Lowest level of a quantum-well structure with 350 meV barriers

In this cross-section the outer rectangles reach to infinity. The inner columns are 3, 8 and 6 nm wide, and the inner rows, from the top, 4, 6 and 5 nm high.

  1    2    3    4    5
  6   [7]  [8]   9   10
 11   12  [13] [14] [15]
 16  [17] [18] [19]  20
 21   22   23   24   25

Brackets mark the well material, with V = 0 and effective mass m = 0.067. Elsewhere V = 350 meV and m = 0.1. Bound the lowest level E of −∇·c∇ + V in the plane, where c = (38.1/m) meV·nm², and its binding energy below the continuum of the quantum wells. Where is the coarse lower bound's slack?

Bounds, including those on the binding energy, are rounded outwards (lower ones down, upper ones up). Gaps and binding energies come from the printed bounds.

In meV and nm, c = 568.7 in the well and 381.0 outside. Motion along any one column or row costs at least that line's one-dimensional lowest level ε.

line | well widths | ε ≥
column 1, 6, 11, 16, 21 | no well | 350
column 2, 7, 12, 17, 22 | 4 nm and 5 nm | 84.8
column 3, 8, 13, 18, 23 | 15 nm | 17.1
column 4, 9, 14, 19, 24 | 11 nm | 28.1
column 5, 10, 15, 20, 25 | 6 nm | 67.4
row 1, 2, 3, 4, 5 | no well | 350
row 6, 7, 8, 9, 10 | 11 nm | 28.1
row 11, 12, 13, 14, 15 | unbounded | 0
row 16, 17, 18, 19, 20 | 17 nm | 13.8
row 21, 22, 23, 24, 25 | no well | 350

The outermost lines put the continuum's edge between 67.4028 and 67.4029. With ε as the potential along the other axis, and the smaller c throughout, the adiabatic bound is E ≥ 31.2 by columns and 19.2 by rows. Hard walls around a 14×11 nm rectangle give E ≤ 568.7×317π²/23716 ≤ 75.1, too high to show binding.

Hersch's method gives each shared border its own number p, and adds p∫ψ² over that border to the energy on one side and −p∫ψ² on the other, which changes nothing in total. Each rectangle then separates into intervals with these Robin coefficients at their ends (c∂ψ/∂n + pψ = 0), and E is at least the lowest rectangle's level. The table gives each interval's two coefficients and its ground state, with rounded constants and coordinates measured within the rectangle, and adds up the exact levels, each rounded down.

rectangle | x ends: ground state | y ends: ground state | level ≥
1 | (open, −252): exp(0.661x) | (−236, open): exp(−0.619y) | 350 − 166.7 − 146.2 = 37.1
2 | (252, −90): sinh(0.101x + 0.15) | (−342, open): exp(−0.898y) | 350 − 3.9 − 307.0 = 39.1
3 | (90, 284): sin(0.250(8−x) + 0.32) | (−358, open): exp(−0.940y) | 350 + 23.8 − 336.4 = 37.4
4 | (−284, 4): cosh(0.746(6−x) + 0.014) | (−196, open): exp(−0.514y) | 350 − 211.9 − 100.9 = 37.2
5 | (−4, open): exp(−0.0105x) | (−344, open): exp(−0.903y) | 350 − 0.1 − 310.6 = 39.3
6 | (open, −386): exp(1.01x) | (210, 236): cos(0.455y − 0.88) | 350 − 391.1 + 78.7 = 37.6
7 | (386, −184): sinh(0.275x + 0.43) | (116, 342): sin(0.377(4−y) + 0.56) | −43.0 + 80.7 = 37.7
8 | (184, 166): cos(0.231x − 0.95) | (−88, 358): sin(0.114(4−y) + 0.18) | 30.4 + 7.3 = 37.7
9 | (−166, 14): cosh(0.439(6−x) + 0.084) | (−300, 196): cosh(0.788(4−y) + 0.78) | 350 − 73.6 − 236.6 = 39.8
10 | (−14, open): exp(−0.0367x) | (−344, 344): exp(−0.903y) | 350 − 0.6 − 310.6 = 38.8
11 | (open, −260): exp(0.682x) | (−216, −210): cosh(0.593(6−y) − 1.7) | 350 − 177.5 − 134.0 = 38.5
12 | (260, −310): cosh(0.815x + 1.2) | (−126, −116): cosh(0.388(6−y) − 1.1) | 350 − 253.0 − 57.3 = 39.7
13 | (310, 36): sin(0.193x + 0.34) | (26, 88): cos(0.168y − 0.27) | 21.2 + 16.0 = 37.2
14 | (−36, 112): sin(0.0878(6−x) + 0.42) | (42, 300): sin(0.240(6−y) + 0.43) | 4.3 + 32.8 = 37.1
15 | (−112, open): exp(−0.197x) | (216, 344): sin(0.324(6−y) + 0.49) | −22.1 + 59.6 = 37.5
16 | (open, −376): exp(0.987x) | (242, 216): sin(0.395y + 0.56) | 350 − 371.1 + 59.5 = 38.4
17 | (376, −160): sinh(0.208x + 0.33) | (348, 126): sin(0.332y + 0.50) | −24.7 + 62.7 = 38.0
18 | (160, 12): sin(0.152x + 0.49) | (348, −26): sin(0.206y + 0.32) | 13.1 + 24.0 = 37.1
19 | (−12, 268): sin(0.181(6−x) + 0.37) | (354, −42): sin(0.180y + 0.28) | 18.6 + 18.4 = 37.0
20 | (−268, open): exp(−0.703x) | (138, −216): cosh(0.568y + 0.75) | 350 − 188.6 − 122.9 = 38.5
21 | (open, −246): exp(0.646x) | (open, −242): exp(0.635y) | 350 − 158.9 − 153.8 = 37.3
22 | (246, −74): sin(0.131x + 0.20) | (open, −348): exp(0.913y) | 350 + 6.5 − 317.9 = 38.6
23 | (74, 4): cos(0.132x − 0.97) | (open, −348): exp(0.913y) | 350 + 6.6 − 317.9 = 38.7
24 | (−4, 316): sin(0.212(6−x) + 0.25) | (open, −354): exp(0.929y) | 350 + 17.1 − 329.0 = 38.1
25 | (−316, open): exp(−0.829x) | (open, −138): exp(0.362y) | 350 − 262.1 − 50.0 = 37.9

Hence E ≥ 37.0, set by rectangle 19. Subdividing tightens this. Each row below uses the optimal p on its grid for the lower bound, and Rayleigh–Ritz with piecewise biquadratic functions for the upper one. Those end in exponential tails.

parts per inner side | per open side | numbers p | lower | upper | gap/binding | time
1 | 1 | 40 | 37.33 | 39.37 | 7.0% | 10 ms
2 | 2 | 180 | 37.96 | 38.51 | 1.9% | 30 ms
4 | 4 | 760 | 38.25 | 38.41 | 0.55% | 0.1 s
8 | 8 | 3120 | 38.349 | 38.388 | 0.13% | 0.5 s
16 | 17 | 13284 | 38.3761 | 38.3858 | 0.033% | 3.5 s

It binds by 29.0170 to 29.0268 meV (the table divides by the first), where the adiabatic bound allows 36.3 and the certificate 30.5.

With undivided rectangles, the best p makes all 25 levels equal, and their Lagrange multipliers act as probabilities. On the best trial state the 25 inequalities have a total slack of 38.3858 − 37.33 ≈ 1.1. The shares, uncertified, are:

rectangle | multiplier | trial probability | slack
13 | 35.4% | 36.2% | 18.4%
14 | 20.9% | 20.6% | 10.9%
18 | 18.2% | 19.3% | 3.7%
19 | 11.5% | 11.4% | 3.6%
8 | 6.9% | 6.1% | 14.3%
15 | 3.5% | 2.9% | 5.8%
17 | 0.9% | 0.8% | 2.6%
9 | 0.5% | 0.6% | 17.8%
12 | 0.4% | 0.5% | 6.4%
20 | 0.3% | 0.3% | 13.0%
7 | 0.5% | 0.3% | 1.6%
10 | 0.1% | 0.1% | 0.7%
the other 13 together | 0.9% | 0.9% | 1.2%